Temple's bound with a proved gap for a C₈H₈ anion with one square in the Hubbard model

The neutral parent is C₈H₈, with the SMILES C=CC=C1C=CC1=C. Its eight carbons, numbered in that order, have one π orbital each, and the eight bonds are 1–2–…–8 and 4–7. The Hamiltonian is H = −t Σ hᵢⱼ + U Σ nᵢ↑nᵢ↓, where hᵢⱼ = Σσ (c†ᵢσ cⱼσ + h.c.) hops along a bond. Here t = 1 and U = 0.5, so energies are in units of t.

With nine π electrons and total spin 3/2, this finite lattice model has 1,344 multiplets, with energies E₀ ≤ E₁ ≤ …. We bound E₀ from both sides, using only products of the Hamiltonian with vectors.

Bounds are rounded outwards: lower ones (including Temple's ρ) down, and upper ones (the mean energies) up. Differences and percentages come from the printed numbers.

Temple's inequality says that a state with mean energy m and variance σ² gives E₀ ≥ m − σ²/(ρ − m), provided that m < ρ ≤ E₁. It follows from ⟨(H − E₀)(H − ρ)⟩ ≥ 0. A Ritz value for E₁ is an upper bound, so it can't serve as ρ. But the repulsion is positive, so no level Eⱼ falls as U grows, and at U = 0 all are known. The Hückel levels are ±2.2853, ±1.4534, ±0.6880 and ±0.4376. Listing their occupations from the lowest up, the free quartets begin:

level | occupations | energy
E₀ | 222111 | −8.1654
E₁ | 221211 | −7.9150
E₂ | 2221101 | −7.4000
E₃–E₅ | 2221011, 2212101, 212211 | −7.1496
E₆ | 221121 | −7.0398
E₇ | 2212011 | −6.8992
E₈ | 221112 | −6.7894
E₉ | 22211001 | −6.5681
E₁₀ | 2122101 | −6.3842

The free E₁ gives ρ = −7.916, but at U = 0.5 the best trial state has m = −7.071864, which is above it. So start from E₁₀ ≥ −6.385 and raise U in steps, with the start and the steps planned from the numerical low spectrum up to the final U. Eⱼ ≥ x means that at most j levels lie below x, so finding i of them in a window under x leaves at most j − i below the window, there and at all larger U. Residuals verify each value to 10⁻⁴ (0.02 s in all, without the planning).

U | known | eigenvalues found below that | conclusion
0.05 | E₁₀ ≥ −6.385 | −6.4591 | E₉ ≥ −6.460
0.1 | E₉ ≥ −6.460 | −6.5665 | E₈ ≥ −6.567
0.15 | E₈ ≥ −6.567 | −6.5728 | E₇ ≥ −6.573
0.2 | E₇ ≥ −6.573 | −6.6095, −6.6519, −6.6900, −6.7160 | E₃ ≥ −6.717
0.3 | E₃ ≥ −6.717 | −6.7583 | E₂ ≥ −6.759
0.5 | E₂ ≥ −6.759 | −6.8496 | E₁ ≥ −6.850

So ρ = −6.850 is valid at U = 0.5, whereas such a chain from E₇ or E₉ is estimated to end near −7.17 or −7.06. The trial states are Lanczos vectors grown from the free ground quartet, which has Σ⟨nᵢ↑nᵢ↓⟩ = 0.206 + 0.261 + 0.230 + 0.250 + 0.337 + 0.176 + 0.343 + 0.438 = 2.241, and so m ≈ −8.1654 + 0.5×2.241. The tridiagonal matrix begins with −7.04, −1.91, −1.38, −0.84, 1.73 on its diagonal and 0.33, 1.97, 2.70, 3.08 beside it. Lehmann's bound is Temple's for the vector of the same Krylov space that makes it highest. Widths are shares of the 0.0279 that m gains in all.

Lanczos steps | m ≥ E₀ | σ² | ρ − m | Temple | width | Lehmann | width
0 | −7.044 | 0.111 | 0.194 | −7.62 | 2065% | −7.62 | 2065%
1 | −7.0662 | 0.0162 | 0.2162 | −7.142 | 272% | −7.132 | 236%
2 | −7.069 | 0.00483 | 0.219 | −7.092 | 82% | −7.086 | 61%
3 | −7.0705 | 0.00203 | 0.2205 | −7.0798 | 33% | −7.0764 | 21%
4 | −7.0708 | 0.00104 | 0.2208 | −7.0756 | 17% | −7.0735 | 9.7%
6 | −7.07126 | 0.000685 | 0.22126 | −7.0744 | 11% | −7.07206 | 2.9%
8 | −7.07162 | 0.000452 | 0.22162 | −7.0737 | 7.5% | −7.07191 | 1.0%
10 | −7.071789 | 0.000197 | 0.221789 | −7.07268 | 3.2% | −7.071877 | 0.32%
12 | −7.071846 | 0.000056 | 0.221846 | −7.07210 | 0.91% | −7.071870 | 0.086%
15 | −7.071864 | 0.0000076 | 0.221864 | −7.071899 | 0.13% | −7.071868 | 0.014%

Taking E₀ ≈ −7.071864, after one step the upper bound is off by 0.0057 and Temple's by 0.070. The inequality allows the admixed states to sit at ρ, 0.222 above E₀, while their typical excitation energy σ²/(m − E₀) is 0.0162/0.0057 ≈ 2.8. Temple's last bound is −7.071899, and Lehmann's best gives −7.071868 ≤ E₀ ≤ −7.071864. This quartet is nondegenerate, with the next at least 0.221864 higher.